Chiral Rabi model with a Stark term: lowest level of a sector

A doublet (σz = ±1, σ₊ = σ₋† = |↑⟩⟨↓|) couples to untruncated oscillators a and b. In units of a's quantum,
H = a†a + b†b + 0.25σz + 0.5σz a†a + 0.2(aσ₊ + a†σ₋) + 0.2(b†σ₊ + bσ₋).
Enclose the lowest energy E among the states that H connects to |0,0,↓⟩ (no quanta in a, none in b).

Bounds and percentage ranges are rounded outwards (lower ends down, upper ends up). Gaps, misses and percentage errors come from the printed numbers.

aσ₊ annihilates |0,0,↓⟩, and b†σ₊ and a†σ₋ alternately generate |0,0,↓⟩, |0,1,↑⟩, |1,1,↓⟩, |1,2,↑⟩, |2,2,↓⟩, …. In this chain d(n) = ⟨n|H|n⟩ and β(n) = ⟨n−1|H|n⟩², counting sites from 0.
|j,j,↓⟩: d(2j) = j + j − 0.25 − 0.5j = 1.5j − 0.25, β(2j) = 0.04j.
|j,j+1,↑⟩: d(2j+1) = j + (j+1) + 0.25 + 0.5j = 2.5j + 1.25, β(2j+1) = 0.04(j+1).
Thus d = −0.25, 1.25, 1.25, 3.75, 2.75, 6.25, 4.25, 8.75, … and β = 0, 0.04, 0.04, 0.08, 0.08, 0.12, 0.12, 0.16, ….

For any weight q > 0, a link can lower the energy by at most qψ(n)² + (β/q)ψ(n−1)², by a completed square. So H ≥ diag R, with R(n) = d(n) − q(n) − β(n+1)/q(n+1) and q(0) = 0. The weights q(2j) = 1.25j and q(2j+1) = 1.25(j+1) give
R(2j) = 1.5j − 0.25 − 1.25j − 0.032 = 0.25j − 0.282,
R(2j+1) = 2.5j + 1.25 − 1.25(j+1) − 0.032 = 1.25j − 0.032.
So R = −0.282, −0.032, −0.032, 1.218, 0.218, … and E ≥ R(0) = −0.282.

Now keep sites 0 to 3 exact. Beyond site 3, R(n) ≥ R(4) = 0.218 ≥ x = −0.2768, so there the pivots of H − x, eliminated inwards by p(n) = d(n) − x − β(n+1)/p(n+1), are at least q(n). From q(4) = 2.5, rounding down:
p(3): 4.0268 − 0.08/2.5 → 3.9948
p(2): 1.5268 − 0.08/3.9948 → 1.5067
p(1): 1.5268 − 0.04/1.5067 → 1.5002
p(0): 0.0268 − 0.04/1.5002 → 0.0001
All are positive, so E ≥ −0.2768. The state ψ = (50, −7, 1) has Σψ² = 2550 and Σdψ² = −625 + 61.25 + 1.25 = −562.5, and the links subtract 2(350√0.04 + 7√0.04) ≥ 142.8, so ⟨H⟩ ≤ (−562.5 − 142.8)/2550 ≤ −0.2765.

The coupling lowers the level by S = d(0) − E ≈ 0.0267. Each row is a separate certificate, whose pivots keep more digits than the worked ones.
last site kept | lower (pivots) | upper (chain cut there) | gap/S | time
1 | −0.27677 | −0.27620 | 0.021 | 3 ms
2 | −0.2766684 | −0.2766585 | 3.7e-4 | 3 ms
3 | −0.276664615 | −0.276664565 | 1.9e-6 | 3 ms

The bound −0.282 misses by 20% of S, of which 83% is ⟨R⟩ − R(0) and 17% the dropped squares. Uncertified, ⟨a†a⟩ ≈ 3.09e-4, ⟨b†b⟩ ≈ 0.0178 and ⟨σz⟩ ≈ −0.965.

Second-order perturbation theory about site 0 gives −0.25 − 0.04/1.5 ≈ −0.27666667, which is too low by 0.0076% to 0.0079% of S. Fourth order adds (0.04/1.5²)(0.04/1.5 − 0.04/1.5) ≈ 0, and the sum, −0.27666667, is too low by 0.0076% to 0.0079% of S.

With the couplings scaled by λ, new round weights, and the miss and S taken from each row's upper bound:
λ | bound from the least R | E | its miss/S
0.25 | −0.252000 | [−0.251667, −0.251666] | 20%
0.5 | −0.25800 | [−0.25667, −0.25666] | 20%
1.5 | −0.3100000 | [−0.3099772, −0.3099771] | 0.038%
2 | −0.3780 | [−0.3566, −0.3565] | 20%
3 | −0.49000 | [−0.48876, −0.48875] | 0.52%